Magnetization steps of spins 1/2 on a ring of 9 with a dangling site on each vertex

All 18 sites have spin s = 1/2. H = Σ J Sᵢ·Sⱼ over 18 bonds:
J = 1 on the path 1–2–…–9, 1–9, 1–10, 2–11, 3–12, 4–13, 5–14, 6–15, 7–16, 8–17, 9–18
Bound the lowest energy E(S) of each total spin. With M the total Sᶻ, which M are provably the ground state's in H − hM?

Bounds on E(S) are rounded outwards (lower ones down, upper ones up), and the largest ε is rounded up. Gaps, steps and percentages come from the printed numbers.

The polarized state has E(9) = 18×0.25 = 4.5. A magnon Σ uᵢS⁻ᵢ lowers this by ε if εuᵢ = Σⱼ J sⱼ(uᵢ − uⱼ). Here Σⱼ J sⱼ is 1.5 on {1…9} and 0.5 on {10…18}, which leads to ε(ε − 1)(ε² − (5/2)ε + 3/4)²(ε⁶ − 6ε⁵ + (51/4)ε⁴ − (95/8)ε³ + (39/8)ε² − (27/32)ε + 3/64)² = 0. The largest ε is just under 2.561 (2-fold). Magnons are bosons whose hard cores and SᶻSᶻ repulsion (J > 0) only raise the energy, so E(9 − k) ≥ 4.5 − 2.561k, and ε is the saturation field.

For S = 5, split H − M into solvable pieces and their symmetry images, whose minima add up to a lower bound. S(A) sums the spins on the sites A, and a ⊗ b → c gives the sizes of two spins and of their sum. M′ is a piece's own M:
  S₁·S₁₀ − M′ is least at 1/2 ⊗ 1/2 → 0: −0.75 − 1×0 = −0.75; likewise S₂·S₁₁, S₃·S₁₂, S₄·S₁₃, S₅·S₁₄, S₆·S₁₅, S₇·S₁₆, S₈·S₁₇ and S₉·S₁₈
  0.5 S₁·S(2,9) is least at 1/2 ⊗ 1 → 1/2: 0.5×(−1) = −0.5 [9 images]
Bonds in several pieces get their full J: 2×0.5 = 1 on 1–2 (and bonds equivalent by symmetry). The pieces' fields total 1 on every site. The sum is −9×0.75 − 9×0.5 = −11.25, so at M = S, E(S) ≥ −11.25 + S.

A moment bound minimizes ⟨H⟩ requiring only ⟨O†O⟩ ≥ 0 for spin polynomials O of a given degree (at degree 3, scalars and vectors on connected sites), and that S² acts as S(S+1) in the moments used. From degree 2 it also uses two facts about a sector's lowest state: ⟨[H, Sᵢ·Sⱼ×Sₖ]⟩ = 0, and ⟨[O, [H, O]]⟩ ≥ 0 for O = Σ c Sᵢ·Sⱼ. At S = 5 the sizes are 13 (<0.1 s), 569 (2 s) and 777 (2 s) moments. Certified bounds on E(S), with the pieces retuned for each S:
S | multiplets | magnons ≥ | pieces ≥ | degree 1 ≥ | degree 2 ≥ | degree 3 ≥ | trial ≤
8 | 17 | 1.939 | 1.500 | −7.685 | 1.935 | 1.939 | 1.940
7 | 135 | −0.622 | −1.500 | −9.142 | −0.616 | −0.572 | −0.488
6 | 663 | −3.183 | −4.500 | −10.298 | −2.861 | −2.755 | −2.604
5 | 2244 | −5.744 | −6.250 | −11.198 | −4.501 | −4.396 | −4.230
4 | 5508 | −8.305 | −7.000 | −11.884 | −5.645 | −5.527 | −5.314
3 | 9996 | −10.866 | −7.500 | −12.392 | −6.447 | −6.329 | −6.103
2 | 13,260 | −13.427 | −8.000 | −12.752 | −7.028 | −6.920 | −6.734
1 | 11,934 | −15.988 | −8.500 | −12.981 | −7.467 | −7.378 | −7.263
0 | 4862 | −18.549 | −9.000 | −13.093 | −7.745 | −7.736 | −7.734

Relative to the spectrum's width, about 4.5 + 7.734 = 12.234, the worst gaps to the trial energies are 88% for magnons (at S = 0), 17% for pieces (at S = 5), 79% for degree 1 (at S = 8), 2.8% for degree 2 (at S = 3) and 1.8% for degree 3 (at S = 3).

M = S is lowest wherever its trial energy − hS is below the lower bound − hS′ of every other spin S′. That proves these steps below saturation:
  M = 0 between h = 0 and −7.378 + 7.734 = 0.356
  M = 5 between h = −4.23 + 5.527 = 1.297 and −2.755 + 4.23 = 1.475
  M = 6 between h = −2.604 + 4.396 = 1.792 and −0.572 + 2.604 = 2.032
  M = 7 between h = −0.488 + 2.755 = 2.267 and 1.939 + 0.488 = 2.427
  M = 8 between h = 1.94 + 0.572 = 2.512 and 4.5 − 1.94 = 2.56
The widest of these, at M = 0, spans 14% of the saturation field. The table leaves M = 1, 2, 3 and 4 undecided.